Quenched free energy of a disordered Blume–Capel chain

An infinite chain has spins σ = 0, ±1. A step adds a spin, with weight x^(1 + σσ′) for its bond, times u if it is ±1 or v if it is 0. Steps are independently of type A with (x, v) = (2, 3) or B with (x, v) = (3, 4), equally likely, and u = 1 throughout. Bound γ = lim ⟨ln Z⟩/N = −βf per step.

Bounds are rounded outwards (lower ones down, upper ones up), as are the least and greatest ratios below. Gaps come from the printed numbers.

The state is the last spin, ±1 or 0. From the old state (row) to the new (column), the transfer matrices are A = [5 6; 4 6] and B = [10 12; 6 12].

By Jensen, averaging Z itself bounds γ from above: (1/2)A + (1/2)B = [15 18; 10 18]/2 has the characteristic polynomial 2λ² − 33λ + 45 and top eigenvalue 15, so γ ≤ 2.7081. Multiplying each type's matrix by some c > 0 only adds ⟨ln c⟩ to γ, but can improve this annealed bound (Morita). Annealing shifts the types' frequencies to 0.348 and 0.652, and c = (9, 5) counters that. It gives [95 114; 66 114]/2, with eigenvalue (209 + √30457)/4 ≈ 95.8798, and subtracting (1/2) ln 9 + (1/2) ln 5 leaves γ ≤ 2.6598. Such weights on runs of 2, 3 and 4 steps give 2.6595562, 2.6595562 and 2.6595562. From below, ln Z is convex in the entries' logarithms, so each entry may be replaced by its geometric mean: [7.0711 8.4853; 4.8990 8.4853] has eigenvalue 14.2643, and γ ≥ 2.6577.

End the product of matrices with the column e = (4, 3), which doesn't change γ. A step M after the k steps W multiplies Z by a weighted mean of the ratios of WMe's components to We's, whatever came earlier. So the mean logarithms of the least and greatest ratio bound γ.
k = 0: Ae = (38, 34): 19/2 to 34/3; Be = (76, 60): 19 to 20. So (1/2) ln(19/2) + (1/2) ln 19 ≤ γ ≤ (1/2) ln(34/3) + (1/2) ln 20, or 2.597 ≤ γ ≤ 2.712.
k = 1: AAe = (394, 356): 197/19 to 178/17; ABe = (740, 664): 370/19 to 332/17; BAe = (788, 636): 197/19 to 53/5; BBe = (1480, 1176): 370/19 to 98/5. So (1/2) ln(197/19) + (1/2) ln(370/19) ≤ γ ≤ (1/4) ln(178/17) + (1/4) ln(332/17) + (1/4) ln(53/5) + (1/4) ln(98/5), or 2.653 ≤ γ ≤ 2.665.
k = 2: AAAe = (4106, 3712): 10.421 to 928/89; AABe = (7684, 6944): 19.502 to 1736/89; ABAe = (7756, 6968): 10.481 to 871/83; ABBe = (14456, 12976): 19.535 to 1622/83; BAAe = (8212, 6636): 10.421 to 553/53; BABe = (15368, 12408): 19.502 to 1034/53; BBAe = (15512, 12360): 10.481 to 515/49; BBBe = (28912, 22992): 19.535 to 958/49. The unrounded ratios give 2.65904 ≤ γ ≤ 2.65998.
k = 3: AAAAe = (42802, 38696): 10.424 to 10.425; AAABe = (80084, 72400): 19.504 to 19.505; AABAe = (80588, 72832): 10.487 to 10.489; AABBe = (150136, 135680): 19.538 to 19.540; ABAAe = (80876, 72664): 10.427 to 10.429; ABABe = (151288, 135920): 19.505 to 19.507; ABBAe = (151720, 136208): 10.495 to 10.497; ABBBe = (282512, 253600): 19.542 to 19.544; BAAAe = (85604, 69180): 10.424 to 10.425; BAABe = (160168, 129432): 19.504 to 19.505; BABAe = (161176, 130152): 10.487 to 493/47; BABBe = (300272, 242448): 19.538 to 19.540; BBAAe = (161752, 128904): 10.427 to 10.430; BBABe = (302576, 241104): 19.505 to 19.507; BBBAe = (303440, 241392): 10.495 to 10.499; BBBBe = (565024, 449376): 19.542 to 19.545. The unrounded ratios give 2.659510 ≤ γ ≤ 2.659595.

Gaps are relative to the plain annealed bound's excess over the last row's midpoint, 0.0485.
k | sequences | γ ≥ | γ ≤ | gap | time
3 | 16 | 2.659510 | 2.659595 | 0.18% | <0.01 s
4 | 32 | 2.6595519 | 2.6595596 | 0.016% | <0.01 s
5 | 64 | 2.65955574 | 2.65955643 | 0.0014% | <0.01 s

The periodic chain AB = [86 132; 76 120] grows at 2.6605 per step, above γ. Long pure stretches, with eigenvalues (11 + √97)/2 and 11 + √73, give 2.6584, below γ.